Heisenberg ring of six spins with a mode that stretches one bond and shortens another

With Pauli matrices X, Y, Z, and no cut-off on the quanta, whose energy is the unit,
H = h + a†a + gV(a + a†), g = 0.6,
h = X₁X₂ + Y₁Y₂ + Z₁Z₂ + X₁X₆ + Y₁Y₆ + Z₁Z₆ + X₂X₃ + Y₂Y₃ + Z₂Z₃ + X₃X₄ + Y₃Y₄ + Z₃Z₄ + X₄X₅ + Y₄Y₅ + Z₄Z₅ + X₅X₆ + Y₅Y₆ + Z₅Z₆,
V = X₁X₂ + Y₁Y₂ + Z₁Z₂ − X₂X₃ − Y₂Y₃ − Z₂Z₃.
Enclose the lowest energy E.

Bounds are rounded outwards (lower ones down, upper ones up). Gaps come from the printed numbers.

h has the lowest level −11.211. With |A|² = A†A, dropping |a + gV|² leaves h − 0.36V² ≥ −15.482, where
V² = 6 − 2(X₁X₂ + Y₁Y₂ + Z₁Z₂ + X₁X₃ + Y₁Y₃ + Z₁Z₃ + X₂X₃ + Y₂Y₃ + Z₂Z₃).
The bound ignores the commutators
C = [h, V] = 4i(X₁Y₂Z₃ − X₁Z₂Y₃ − Y₁X₂Z₃ + Y₁Z₂X₃ + Z₁X₂Y₃ − Z₁Y₂X₃) − 2i(X₁Y₂Z₆ − X₁Z₂Y₆ − Y₁X₂Z₆ + Y₁Z₂X₆ + Z₁X₂Y₆ − Z₁Y₂X₆ + X₂Y₃Z₄ − X₂Z₃Y₄ − Y₂X₃Z₄ + Y₂Z₃X₄ + Z₂X₃Y₄ − Z₂Y₃X₄),
D = [V, C] = −16(X₁X₂ + Y₁Y₂ + Z₁Z₂ + X₂X₃ + Y₂Y₃ + Z₂Z₃) + 32(X₁X₃ + Y₁Y₃ + Z₁Z₃) − 8(X₁X₆ + Y₁Y₆ + Z₁Z₆ − X₂X₄ − Y₂Y₄ − Z₂Z₄ − X₂X₆ − Y₂Y₆ − Z₂Z₆ + X₃X₄ + Y₃Y₄ + Z₃Z₄) − 4(X₁Y₂X₃Y₄ − X₁Y₂Y₃X₄ + X₁Z₂X₃Z₄ − X₁Z₂Z₃X₄ − Y₁X₂X₃Y₄ + Y₁X₂Y₃X₄ + Y₁Z₂Y₃Z₄ − Y₁Z₂Z₃Y₄ − Z₁X₂X₃Z₄ + Z₁X₂Z₃X₄ − Z₁Y₂Y₃Z₄ + Z₁Y₂Z₃Y₄ − X₁X₂Y₃Y₆ − X₁X₂Z₃Z₆ + X₁Y₂X₃Y₆ + X₁Z₂X₃Z₆ + Y₁X₂Y₃X₆ − Y₁Y₂X₃X₆ − Y₁Y₂Z₃Z₆ + Y₁Z₂Y₃Z₆ + Z₁X₂Z₃X₆ + Z₁Y₂Z₃Y₆ − Z₁Z₂X₃X₆ − Z₁Z₂Y₃Y₆),
C†C = 144 − 40(X₁X₂ + Y₁Y₂ + Z₁Z₂ + X₂X₃ + Y₂Y₃ + Z₂Z₃) − 32(X₁X₃ + Y₁Y₃ + Z₁Z₃ + X₁X₄ + Y₁Y₄ + Z₁Z₄ + X₃X₆ + Y₃Y₆ + Z₃Z₆) − 8(X₁X₆ + Y₁Y₆ + Z₁Z₆ + X₂X₄ + Y₂Y₄ + Z₂Z₄ + X₂X₆ + Y₂Y₆ + Z₂Z₆ + X₃X₄ + Y₃Y₄ + Z₃Z₄) + 32(X₁X₂X₃X₄ + Y₁Y₂Y₃Y₄ + Z₁Z₂Z₃Z₄ + X₁X₂X₃X₆ + Y₁Y₂Y₃Y₆ + Z₁Z₂Z₃Z₆) + 16(X₁X₂Y₃Y₄ + X₁X₂Z₃Z₄ + X₁Y₂X₃Y₄ + X₁Z₂X₃Z₄ + Y₁X₂Y₃X₄ + Y₁Y₂X₃X₄ + Y₁Y₂Z₃Z₄ + Y₁Z₂Y₃Z₄ + Z₁X₂Z₃X₄ + Z₁Y₂Z₃Y₄ + Z₁Z₂X₃X₄ + Z₁Z₂Y₃Y₄ + X₁Y₂X₃Y₆ + X₁Y₂Y₃X₆ + X₁Z₂X₃Z₆ + X₁Z₂Z₃X₆ + Y₁X₂X₃Y₆ + Y₁X₂Y₃X₆ + Y₁Z₂Y₃Z₆ + Y₁Z₂Z₃Y₆ + Z₁X₂X₃Z₆ + Z₁X₂Z₃X₆ + Z₁Y₂Y₃Z₆ + Z₁Y₂Z₃Y₆) − 8(X₁X₃Y₄Y₆ + X₁X₃Z₄Z₆ − X₁Y₃X₄Y₆ − X₁Z₃X₄Z₆ − Y₁X₃Y₄X₆ + Y₁Y₃X₄X₆ + Y₁Y₃Z₄Z₆ − Y₁Z₃Y₄Z₆ − Z₁X₃Z₄X₆ − Z₁Y₃Z₄Y₆ + Z₁Z₃X₄X₆ + Z₁Z₃Y₄Y₆).

Eigenstates have ⟨[H, Va]⟩ = ⟨(C − V)a − gV²⟩ = 0. Adding cg times this and its adjoint turns the square into |a + g(1 − c)V − gcC|², and leaves h − g²[(1 + c²)V² − c(1 − c)D + c²C†C]. Its lowest level, a lower bound on E for any c, is at least −14.498 at c = 0.02, −14.089 at 0.03, −13.437 at 0.05, −15.968 at 0.1 and −20.528 at 0.15 (near the best of eleven values tried, 20 ms in all). For c = 0.05 the operator is
h − 0.3609V² + 0.0171D − 0.0009C†C.

The adiabatic bound works with the coordinate q = (a + a†)/2 instead. The zero-point energy of an oscillator of frequency κ gives a†a ≥ (1 − κ²)q² − (1 − κ)/2, and what is left can be minimized at each q. The lowest level of h + 1.2qV is concave in q, so it lies above its chords, and its slope is at most 4.2 in size. At q = 0, ±0.4, …, ±2.8 it is at least −11.212, −11.636, −12.669, −13.994, −15.453, −16.98, −18.547, −20.139. With κ = 0.05 the worst piece is −9.345 − 3.8175q + 0.9975q² − 0.475, at q ≈ 1.914, so E ≥ −13.473. A finer and wider grid gives −13.469 at κ = 0.05, and a coherent state at q = 1.9 gives E ≤ −12.983.

Ritz gives −11.770 with 1 quantum, −12.075 with 2, −12.582 with 4, −12.981 with 8 and −13.0261813 with 16. From below, E ≥ x if every 64×64 pivot Fₙ = h + n − x − (n + 1)g²VFₙ₊₁⁻¹V is positive, where a completed square shows Fₙ ≥ n/2 for large n. With that and Ritz at 43 quanta, E is in [−13.0261893, −13.0261892] (0.3 s). Relative to the shift from h's level (≈ 1.82) the gaps are 135% (square), 23% (commutator) and 24% (adiabatic).

uncertified means | h | V² | D | C†C
lowest level at c = 0 | −11.20 | 11.90 | 151.87 | 524.92
at c = 0.05 | −11.10 | 11.88 | 140.97 | 506.83
Ritz state, with ⟨a†a⟩ ≈ 3.5 | −9.35 | 11.92 | 61.13 | 519.27

As g varies, with the lower bounds on the left:
g | square | commutator (c) | adiabatic (κ) | E | coherent state
0.15 | −11.477 | −11.292 (0.1) | −11.262 (0.9) | [−11.251, −11.250] | −11.211
0.3 | −12.276 | −11.541 (0.1) | −11.428 (0.6) | [−11.389, −11.388] | −11.211
0.45 | −13.610 | −11.993 (0.1) | −12.000 (0.15) | [−11.767, −11.766] | −11.541
0.6 | −15.482 | −13.437 (0.05) | −13.469 (0.05) | [−13.027, −13.026] | −12.983
0.9 | −20.848 | −18.497 (0.03) | −18.537 (0.05) | [−18.045, −18.044] | −18.034
1.2 | −28.382 | −26.341 (0.01) | −25.966 (0) | [−25.468, −25.467] | −25.452